Temple's inequality by Wick ordering in two dimensions

(a) A particle in two dimensions has H = −∇² + V with V = x⁴/5 + x²y²/10 + 2y⁴ + x² + y² (ħ²/2m = 1). E₀ is its lowest energy. Enclose E₀ from the mean and variance of H in a Gaussian.
(b) As in (a), with V = x⁴/5 + 2x²y² + 2y⁴ + x² + y².

Bounds are rounded outwards (lower ones down, upper ones up), and energy variances are rounded up. Gaps and percentages come from the rounded numbers as printed.

(a) The ground state is unchanged by every reversal of coordinates that keeps V; let E₁ be the next such level. With V₀ = 9x²/4 + 9y²/4,
  V − V₀ = (1/5)(x² + y²/4 − 25/8)² + (159/80)(y² − 25/106)² − 875/424
V₀'s first such excited state is the one that grows as x² times its Gaussian, at 3/2 + 3/2 + 3 + 3 = 9, so E₁ ≥ 9 − 875/424 > 69/10 = ρ. If E₁ ≥ ρ, then (H − E₀)(H − ρ) ≥ 0, so a state of mean energy η < ρ and variance σ² gives Temple's bounds η − σ²/(ρ − η) ≤ E₀ ≤ η.

If a Gaussian φ² gives x the variance α, the Wick powers :x²: = x² − α, :x³: = x³ − 3αx and :x⁴: = x⁴ − 6αx² + 3α² are orthogonal, with ⟨(:xⁿ:)²⟩ = n!αⁿ. Mixed powers are their products. In them, the constant term of Hφ/φ is η and the rest gives σ².

Take φ = e^(−x²/2 − y²), with variances (1/2, 1/4). Then
  Hφ/φ = x⁴/5 + x²y²/10 + 2y⁴ − 3y² + 3
    = (1/5):x⁴: + (1/10):x²y²: + 2:y⁴: + (5/8):x²: + (1/20):y²: + 223/80
  σ² = (1/5)²(3/2) + (1/10)²(1/16) + 2²(3/32) + (5/8)²(1/2) + (1/20)²(1/8) ≤ 0.632
with 59% of that from :y⁴:. So η = 223/80 and E₀ ≥ 223/80 − 0.632/(69/10 − 223/80) > 2.633.

Take φ = e^(−2x²/3 − y²), with variances (3/8, 1/4). Then
  Hφ/φ = x⁴/5 + x²y²/10 + 2y⁴ − 7x²/9 − 3y² + 10/3
    = (1/5):x⁴: + (1/10):x²y²: + 2:y⁴: − (109/360):x²: + (3/80):y²: + 265/96
  σ² = (1/5)²(243/512) + (1/10)²(9/256) + 2²(3/32) + (109/360)²(9/32) + (3/80)²(1/8) ≤ 0.421
with 89% of that from :y⁴:. So η = 265/96 and E₀ ≥ 265/96 − 0.421/(69/10 − 265/96) > 2.658.

So 2.658 ≤ E₀ ≤ 2.761, a gap of 3.8% of the zero-point energy. Numerically (uncertified) E₀ ≈ 2.7364. On the same scale the lower bounds 2.633 and 2.658 miss it by 3.8% and 2.9%, and the upper bounds 2.788 and 2.761 by 1.9% and 0.90%.

(b) With V₀ = 9x²/4 + 4y²,
  V − V₀ = (1/5)(x² + 5y²/2 − 25/8)² + (3/4)(y² + 1/12)² + x²y² − 47/24
V₀'s first such excited state is the one that grows as x² times its Gaussian, at 3/2 + 2 + 3 + 3 = 19/2, so E₁ ≥ 19/2 − 47/24 > 15/2 = ρ.

Take φ = e^(−x² − y²), with variances (1/4, 1/4). Then
  Hφ/φ = x⁴/5 + 2x²y² + 2y⁴ − 3x² − 3y² + 4
    = (1/5):x⁴: + 2:x²y²: + 2:y⁴: − (11/5):x²: + (1/2):y²: + 243/80
  σ² = (1/5)²(3/32) + 2²(1/64) + 2²(3/32) + (11/5)²(1/8) + (1/2)²(1/8) ≤ 1.08
with 56% of that from :x²:. So η = 243/80 and E₀ ≥ 243/80 − 1.08/(15/2 − 243/80) = 26613/9520 > 2.795.

Take φ = e^(−3x²/4 − 9y²/8), with variances (1/3, 2/9). Then
  Hφ/φ = x⁴/5 + 2x²y² + 2y⁴ − 5x²/4 − 65y²/16 + 15/4
    = (1/5):x⁴: + 2:x²y²: + 2:y⁴: − (73/180):x²: − (35/48):y²: + 353/120
  σ² = (1/5)²(8/27) + 2²(16/729) + 2²(128/2187) + (73/180)²(2/9) + (35/48)²(8/81) ≤ 0.423
with 55% of that from :y⁴:. So η = 353/120 and E₀ ≥ 353/120 − 0.423/(15/2 − 353/120) > 2.848.

So 2.848 ≤ E₀ ≤ 2.942, a gap of 3.2% of the zero-point energy. Numerically (uncertified) E₀ ≈ 2.9109. On the same scale the lower bounds 2.795 and 2.848 miss it by 4.0% and 2.2%, and the upper bounds 3.038 and 2.942 by 4.4% and 1.1%.